Error bounds on the number of promoted electrons in nitryl fluoride

Nitryl fluoride, O₂NF, is planar (yz), with N–F in that order along the twofold axis z. It has N–O = 1.18 Å, N–F = 1.46 Å and ∠ONF = 112°. Ĥ is the Coulomb Hamiltonian of 24 electrons (8 more are frozen) in 14 orbitals: 4a₁² 5a₁² 2b₂² 6a₁² 7a₁² 1b₁² 3b₂² 4b₂² 2b₁² 8a₁² 5b₂² 1a₂² of Hartree–Fock (RHF) in cc-pVDZ, and the lowest 2 of the 4 virtual combinations closest to the STO-3G space. Its rounded integrals define a finite-basis problem, not the continuum one. Energies are in mEh, with totals counted from E(RHF) = −303.430 Eh. The Fock levels are 4a₁ −1760 (39% on N), 5a₁ −1607 (65% on F), 2b₂ −1531 (64% on O), 6a₁ −972 (51% on O), 7a₁ −859 (58% on O), 1b₁ −837 (49% on N), 3b₂ −820 (76% on O), 4b₂ −709 (84% on F), 2b₁ −682 (81% on F), 8a₁ −581 (66% on O), 5b₂ −567 (93% on O), 1a₂ −534 (100% on O), 3b₁ 101 (51% on O) and 9a₁ 209 (47% on N). Percentages are uncertified weights of orbitals on sets of like atoms and, below, of vectors in excitations i → a of the RHF determinant (only the largest are listed).

ψ is the lowest of 861 ¹A₁ states (in C₂v), and A is the number of promoted electrons, the total occupation of the orbitals that RHF leaves empty. Operators are projected on these states. Enclose ⟨A⟩ in ψ from the means E, a and standard deviations σ, Δ of Ĥ, A in trial states φ: Ritz vectors in the Hartree–Fock determinant's Krylov spaces. A sharp floor under the second level may be used. Bounds are rounded outwards. Widths are taken from the printed bounds; other table entries, intermediate steps and diagnostics use unrounded values.

As an exception, ratios quoted in the text come from the printed numbers. Bounds on sin θ are rounded up, and the worst-case cos θ down.

The one-electron matrix of A has the rounded eigenvalues 0 (×12), 1 (×2). Filling the unrounded ones from either end with 12 pairs gives A₋ = 0 ≤ A ≤ A₊ = 4. The determinant is an eigenstate of A, with Δ = 0, and its σ² = 392² is 14% 1a₂² → 3b₁², 8.6% 8a₁² → 9a₁² and 8.4% 6a₁ 1b₁ → 3b₁ 9a₁. The second ¹A₁ level (58% 2b₁ → 3b₁), rounded down, is β = 228. A verified Cholesky factorization of Ĥ − β plus a rank-one term proves that only ψ lies below it (this step needs the whole matrix, and is not timed below).

Write ψ = φ cos θ + χ sin θ, with χ ⊥ φ. Any admixture of levels above β adds to the spread of φ's energy, so (Temple, Eckart) tan θ ≤ σ/(β − E), which for Krylov 2 is 189.2/(228 + 89.3): at worst, sin θ = 0.5122 and cos θ = 0.8588. If B ⪰ 0 has mean b in φ, Cauchy–Schwarz gives ⟨B⟩ ≥ ⟨ψ|B|φ⟩²/b ≥ (b cos θ − Δ sin θ)²/b for a positive bracket (Weinhold). Here a = 0.099 and Δ = 0.4329. For B = A the bracket is 0.099×0.8588 − 0.4329×0.5122 = −0.137, which adds nothing to A₋. For B = 4 − A the bracket is 3.901×0.8588 − 0.4329×0.5122 = 3.128, so ⟨A⟩ ≤ 4 − 3.128²/3.901 ≈ 1.50.

The same steps for each trial state, with the milliseconds taken to find it, give:
φ | dimension | ms | E | σ | a | Δ | sin θ ≤ | lower | upper
RHF | 1 | <0.1 | 0.0 | 392 | 0.000 | 0 | 0.865 | A₋ | 2.99
Krylov 2 | 2 | 1 | −89.3 | 189 | 0.099 | 0.433 | 0.513 | A₋ | 1.50
Krylov 4 | 4 | 2 | −109.8 | 60.4 | 0.175 | 0.582 | 0.176 | 0.02 | 0.50
Krylov 6 | 6 | 2 | −111.8 | 21.7 | 0.189 | 0.602 | 0.0638 | 0.11 | 0.29
Krylov 8 | 8 | 3 | −112.1 | 7.70 | 0.190 | 0.603 | 0.0227 | 0.164 | 0.220
Krylov 12 | 12 | 5 | −112.1 | 1.16 | 0.1908 | 0.603 | 0.00340 | 0.1867 | 0.1950
Krylov 16 | 16 | 6 | −112.1 | 0.215 | 0.1908 | 0.603 | 0.000634 | 0.1900 | 0.1916
Krylov 24 | 24 | 9 | −112.1 | 0.00301 | 0.190790 | 0.603 | 8.84×10⁻⁶ | 0.190779 | 0.190801

Every other configuration has A ≥ 1, so the RHF determinant has a weight of at least 0.809199 in ψ. The width at Krylov 24 is 0.012% of 0.191, the distance from RHF's 0 to the uncertified true 0.191.

Diagonalization (uncertified) gives E₀ = −112.11 and ⟨A⟩ = 0.1907902, and locates the slack. For some of the trial states, the table compares the bound on sin θ that an exact E₀ would allow with the true value, and then shows what the error χ is made of and how much it changes ⟨A⟩:
φ | E − E₀ | Eckart's √((E − E₀)/(β − E₀)) | true sin θ | χ | cosine of χ and (A − a)φ | linear term, sin 2θ ⟨χ, Aφ⟩ | ⟨A⟩ − a
Krylov 2 | 23 | 0.26 | 0.15 | 57% doubles | 0.36 | 0.046 | 0.092
Krylov 4 | 2.3 | 0.082 | 0.053 | 46% doubles | 0.18 | 0.011 | 0.016
Krylov 6 | 0.28 | 0.029 | 0.019 | 55% singles | 0.057 | 0.0013 | 0.0018
Krylov 8 | 0.043 | 0.012 | 0.0079 | 67% singles | 0.028 | 0.00027 | 0.00035
Krylov 12 | 0.0011 | 0.0019 | 0.0015 | 70% singles | 0.0053 | 9.7×10⁻⁶ | 1.3×10⁻⁵

At Krylov 4, the bound on sin θ is 3.3 times the truth: it allows for an error only 340 above E₀, while the root-mean-square excitation is 1130.

With Krylov 24's sin θ ≤ 8.84×10⁻⁶, other observables are bounded too:
observable | range | RHF | a | Δ | lower | upper
quadrupole moment Θ_xx, ½Σq(3x² − r²) over all charges q, about the centre of nuclear charge (in ea₀²) | [−9.3, 10.2] | 2.6215 | 2.267405 | 2.67 | 2.267357 | 2.267452
dipole moment μ_z, Σqz over all charges q, about the centre of nuclear charge (in D) | [−18.8, 27.4] | −0.2008 | −0.32624 | 4.32 | −0.32632 | −0.32615

Varying N–F, with new orbitals, Krylov 24 gives:
N–F | β − E | σ | sin θ ≤ | range | a | Δ | lower | upper
1.30 Å | 402 | 0.00107 | 2.67×10⁻⁶ | [0, 4] | 0.1425358 | 0.522 | 0.1425330 | 0.1425386
1.46 Å | 340 | 0.00301 | 8.84×10⁻⁶ | [0, 4] | 0.190790 | 0.603 | 0.190779 | 0.190801
1.70 Å | 260 | 0.00871 | 3.36×10⁻⁵ | [0, 4] | 0.271802 | 0.713 | 0.271753 | 0.271850
2.00 Å | 190 | 0.0660 | 0.000347 | [0, 4] | 0.3793 | 0.819 | 0.3787 | 0.3799
2.30 Å | 153 | 0.192 | 0.00126 | [0, 4] | 0.5086 | 0.906 | 0.5063 | 0.5109

So ⟨A⟩ rises at each step from 1.30 Å to 2.30 Å.